Onsager's lower bound for Th⁸⁰⁺

Th⁸⁰⁺ (neon-like thorium) has 10 electrons and a fixed nucleus, with H = Σᵢ(−½∇ᵢ² − 90/rᵢ) + W (continuum, nonrelativistic, atomic units), where W sums 1/rᵢⱼ over 45 pairs. Bound its lowest energy E by replacing W with a one-electron potential.

Bounds are rounded outwards (lower ones down, upper ones up). Gaps and percentages come from the printed numbers.

The Hartree–Fock determinant 1s² 2s² 2p⁶ ¹S gives E ≤ −15426. Its repulsion, 758, is a spherical Hartree energy of 910 less X = 152 for exchange and self-interaction. Dropping W leaves hydrogenic shells with 2 and 8 electrons, so E ≥ −90²(2/2 + 8/8) = −16200.

Smear each electron into a unit cloud ∝ exp(−|x − xᵢ|²/s²). By Newton's theorem two clouds repel by at most 1/rᵢⱼ, and the 10 clouds minus any screening charge σ have positive Coulomb energy, a square that we drop. If σ is a sum of Gaussians with charges q and radii a,

W ≥ Σᵢu(rᵢ) − D,  u(r) = Σq erf(r/√(a² + s²))/r − 1/(√(2π)s),  D = ΣΣqq′/√(π(a² + a′²)).

The electrons are now independent, so E is at least the sum of the 10 lowest levels of −½∇² − 90/r + u, less D. One Gaussian, with q = 9.64, a = 0.048 and s = 0.023, makes u = 9.64 erf(r/√0.002833)/r − 1/(0.023√(2π)) and D = 9.64²/(0.048√(2π)) ≤ 772.37. Sturm counts bound the levels from below, per electron: 1s² −3871.15, 2s² −895.00, 2p⁶ −880.72, so E ≥ −14816.62 − 772.37 ≥ −15589.

Mean radii run from 0.017 to 0.069, so let each electron take, at each r, the allowed s that makes u largest. Each row refits the parameters (the first four rows start from the later ones), and its gap is measured from −15426.

Gaussians in σ | total charge | allowed widths | E ≥ | gap | gap/X | seconds
1 | 9.64 | 0.023 | −15589 | 163 | 1.07 | 1
3 | 10.01 | 0.022 | −15587 | 161 | 1.06 | 0.4
3 | 10.01 | 0.016, 0.031 | −15566 | 140 | 0.921 | 0.5
3 | 10 | 0.014, 0.023, 0.037 | −15560 | 134 | 0.882 | 0.4
1 | 9.35 | all | −15567 | 141 | 0.928 | 0.3
2 | 9.84 | all | −15554 | 128 | 0.842 | 0.4
3 | 9.98 | all | −15554 | 128 | 0.842 | 1

Of the first row's gap, more Gaussians alone remove 1.2%, free widths alone 13%, and both 21%.

With the single width 0.022, (q, a) = (1.31, 0.024), (4.23, 0.046), (4.47, 0.066) gives D ≤ 784.29 and, per electron, the lower bounds 1s² −3866.72, 2s² −894.29, 2p⁶ −879.97, so E ≥ −14801.84 − 784.29 ≥ −15587.

The last row's (q, a) = (1.55, 0.016), (4.08, 0.042), (4.35, 0.074) gives D ≤ 814.66 (the unrounded sum of self-energies near 59.9, 158, 102 and cross terms near 159, 100, 235). At a few radii, with one term for each Gaussian and the smeared electron's self-energy last, adding the terms as rounded:

r | best s | u(r) | screened charge 90 − ru
0.01 | 0.012 | 81 + 104 + 65 − 33 = 217 | 87.8
0.02 | 0.015 | 62 + 97 + 64 − 27 = 196 | 86.1
0.05 | 0.025 | 30.5 + 69.5 + 55.2 − 16.0 = 139.2 | 83.0
0.1 | 0.047 | 15.4 + 39.8 + 38.9 − 8.5 = 85.6 | 81.4
0.2 | 0.10 | 7.7 + 20.2 + 21.2 − 4.0 = 45.1 | 81.0

Its lowest levels, beside those of the bare nucleus:

subshell | electrons | −90²/2n² | level ≥ | running sum
1s | 2 | −4050 | −3847.95 | −7695.90
2s | 2 | −1013 | −890.82 | −9477.54
2p | 6 | −1013 | −876.91 | −14739.00

So E ≥ −14739.00 − 814.66 ≥ −15554, and the gap of 128 is 0.83% of the upper bound's size and 17% of the repulsion. Deleting each Gaussian in turn, without refitting, costs 50, 153 and 101.

Evaluating each step in the determinant splits the gap (uncertified):

source | first row | last row
smearing | 87.88 | 61.17
square: clouds about their mean | 71.41 | 65.85
square: that mean minus σ | 2.87 | 0.03
the rest: orbital relaxation, mesh and rounding | 0.84 | 0.95

The hole energy, u minus the potential of σ, stands in for exchange. Per electron:

orbital | ⟨r⟩ | s there | exchange | hole energy | ratio
1s | 0.017 | 0.014 | −31.0 | −46.6 | 1.5
2s | 0.069 | 0.033 | −11.3 | −19.9 | 1.8
2p | 0.058 | 0.028 | −11.3 | −22.9 | 2.0

Summed over the determinant's electrons, hole energies overshoot exchange by 31 and 87 in shells n = 1 and 2. The gap is 15% of the 2p orbital's binding energy, 870.